The best shape of cluster for the extended Hubbard model on the two-leg ladder at n = 1

Spin-½ electrons move on an infinite one-dimensional lattice with sites A and B in each cell. Each cell's bonds, with the far end's cell offset in brackets, are of two types:
  α (legs): A–A(1), B–B(1), with t = 1, V = 0.5
  β (rungs): A–B, with t = 0.5, V = 0.25
Each site has three bonds.

  H = Σ_bonds [−t T_ij + V q_i q_j] + Σ_sites (U/2) q_i²,

with T_ij = Σ_σ (c†_iσ c_jσ + h.c.) and q_i = n_i − 1. Here U = 12. There is n = 1 electron per site, and e is the ground-state energy per site.

Which of these clusters of six sites gives the highest lower bound on e? Sites are named by position, so B1 is site B of cell 1.
  (a) A0 B0 A1 A2 A3 B3
  (b) A0 B0 A1 A2 B2 B3
  (c) A0 B0 A1 A2 A3 A4
  (d) A0 A1 B1 B2 B3 B4
  (e) A0 A1 B1 A2 A3 A4
  (f) A0 A1 A2 B2 A3 A4
  (g) A0 A1 B1 A2 B2 A3
  (h) A0 A1 B1 A2 B2 B3
  (i) A0 B0 A1 B1 A2 B2

Bounds are rounded outwards (lower ones down, upper ones up). Gaps come from the printed numbers.

Averaging a ground state over the lattice's symmetries keeps its energy and gives equivalent terms equal means. All sites are equivalent. So if a cluster operator h has the same total coefficient, for each type of term, as one cell of H, then 2e = ⟨h⟩, which is at least the lowest level λ of h over all sectors of particle number and Sᶻ. Particle–hole symmetry makes a chemical potential unnecessary. A cluster's means refer to the lowest state of h, or to a mixture if there are several. A cell has two α bonds and one β bond, so with the sites numbered as listed, equal weights are:
cluster | bonds | shape | weight of a bond (α, β) | of a site
(a) | α 13 34 45, β 12 56 | path | 2/3, 1/2 | 1/3
(b) | α 13 34 56, β 12 45 | path | 2/3, 1/2 | 1/3
(c) | α 13 34 45 56, β 12 | path | 1/2, 1 | 1/3
(d) | α 12 34 45 56, β 23 | path | 1/2, 1 | 1/3
(e) | α 12 24 45 56, β 23 | tree | 1/2, 1 | 1/3
(f) | α 12 23 35 56, β 34 | tree | 1/2, 1 | 1/3
(g) | α 12 24 35 46, β 23 45 | 4-ring, two dangling sites | 1/2, 1/2 | 1/3
(h) | α 12 24 35 56, β 23 45 | 4-ring, two dangling sites | 1/2, 1/2 | 1/3
(i) | α 13 24 35 46, β 12 34 56 | two 4-rings | 1/2, 1/3 | 1/3

Upper bounds come from trial states. Uncorrelated sites, filled at random so as to minimize just the on-site terms, have energy 0. A Hartree–Fock state in a doubled cell (local spins up to 0.48, hardly any net spin) gives e ≤ −0.1925. Matrix-product states of bond dimension 16, 40 and 100 give e ≤ −0.2359, −0.2458 and −0.2471. A gap is the distance from a lower bound to −0.2471, relative to the energy 0.2471 gained over the uncorrelated sites.

N lists the particle numbers in one optimal mixture, with uncertified probabilities.
cluster | equal weights | optimized weights | gap | N | seconds
(a) | −0.5308 | −0.3788 | 53% | 6 | 0.3
(b) | −0.5734 | −0.3853 | 56% | 6 | 0.7
(c) | −0.4671 | −0.3802 | 54% | 6 (0.99), others (0.01) | 0.7
(d) | −0.4671 | −0.3784 | 53% | 6 (0.999), others (0.001) | 0.6
(e) | −0.4281 | −0.2917 | 18% | 5 (0.01), 6 (0.98), 7 (0.01) | 0.6
(f) | −0.4647 | −0.2896 | 17% | 6 | 0.4
(g) | −0.4364 | −0.2856 | 16% | 6 (0.998), others (0.002) | 0.5
(h) | −0.3935 | −0.3063 | 24% | 6 | 0.3
(i) | −0.3938 | −0.3059 | 24% | 6 | 0.3

Cluster (g) is best after optimization, while with equal weights (h) is best. More bonds do not settle it: (i) has 7, against 6 in (g). Reweighting helps (b) most, by 0.1881.

The weights of (b) round to
  h = −0.95 T_13 − T_34 − 0.05 T_56 − 0.2 T_12 − 0.3 T_45 + 1.96 q_1² − 0.02 q_2² + 7.2 q_3² + 2.47 q_4² + 0.36 q_5² + 0.03 q_6² + 0.5 q_1 q_3 + 0.6 q_3 q_4 − 0.1 q_5 q_6 + 0.09 q_1 q_2 + 0.16 q_4 q_5.
With 0, 1, 2, … electrons the lowest levels are about 13.25, 4.62, 1.56, −0.41, −0.743, −0.772, −0.771, −0.772, −0.743, −0.41, 1.56, 4.62, 13.25. The proved minimum gives e ≥ −0.7716/2 = −0.3858. A separate certificate, not shown, has less rounded coefficients, and its own minimum over all particle numbers gives −0.3853.

The weights of (f) round to
  h = −0.32(T_12 + T_56)/2 − 1.68(T_23 + T_35)/2 − 0.5 T_34 + 3.38(q_2² + q_5²)/2 + 8.48 q_3² + 0.14 q_4² − 0.3(q_1 q_2 + q_5 q_6)/2 + 1.3(q_2 q_3 + q_3 q_5)/2 + 0.25 q_3 q_4.
The levels are about 13.25, 3.02, 1.01, −0.38, −0.532, −0.563, −0.579, −0.563, −0.532, −0.38, 1.01, 3.02, 13.25. The proved minimum gives e ≥ −0.5791/2 ≥ −0.2896.

For (g), h is the sum over rows of the coefficient times the average of the operators.
operators | equal share | mean at equal shares (uncertified) | optimized coefficient, rounded
T_ij on α bonds, total −2:
  T_12, T_46 | 1/2 | 0.88 | −0.96
  T_24 | 1/4 | 0.45 | −1.036
  T_35 | 1/4 | 0.93 | −0.004
q_i², total 12:
  q_1², q_6² | 1/3 | 0.06 | 0.558
  q_2², q_4² | 1/3 | 0.08 | 11.451
  q_3², q_5² | 1/3 | 0.06 | −0.009
q_i q_j on α bonds, total 1:
  q_1 q_2, q_4 q_6 | 1/2 | −0.05 | 0.995
  q_2 q_4 | 1/4 | −0.02 | 0.005
  q_3 q_5 | 1/4 | −0.06 | 0
The terms that leave no choice add −0.5(T_23 + T_45)/2 + 0.25(q_2 q_3 + q_4 q_5)/2.
The levels are about 13.25, 5.82, 0.08, −0.25, −0.570, −0.569, −0.571, −0.569, −0.570, −0.25, 0.08, 5.82, 13.25. The proved minimum gives e ≥ −0.5715/2 ≥ −0.2858. A separate certificate with less rounded coefficients gives −0.2856. Equal weights let ⟨T_35⟩ exceed ⟨T_24⟩ by 0.48, and the optimum brings both to about 0.52.

The gap 0.0385 of (g) splits among the terms of H by the difference of their uncertified means:
term | coefficient per site | mean in the bound | in the best trial state | part of the gap
T_ij on α bonds | −1 | 0.52272 | 0.44626 | 0.0765
T_ij on β bonds | −0.25 | 0.20648 | 0.12810 | 0.0196
q_i² | 6 | 0.05007 | 0.04009 | −0.0599
q_i q_j on α bonds | 0.5 | −0.02215 | −0.01821 | 0.0020
q_i q_j on β bonds | 0.125 | −0.00432 | −0.00246 | 0.0002
These approximate parts add up to 0.0384.

Two shapes can share H, each adding its own λ. Pairing (g) with (e) gives −0.2851 and with (f) −0.2852, and pairing it with (a), (b), (c), (d), (h) or (i) gains nothing at this precision.

Result: −0.2851 ≤ e ≤ −0.2471, a gap of 15%. The lower bound comes from pairing (g) with (e), by a separate certificate that is not shown. The best mean-field energy found, −0.1925, is too high by 0.0546 to 0.0926.

With U and V tripled, the optimized bounds become (a) −0.1308, (b) −0.1320, (c) −0.1308, (d) −0.1307, (e) −0.0935, (f) −0.0928, (g) −0.0935, (h) −0.0969 and (i) −0.0969, so now (f) is best.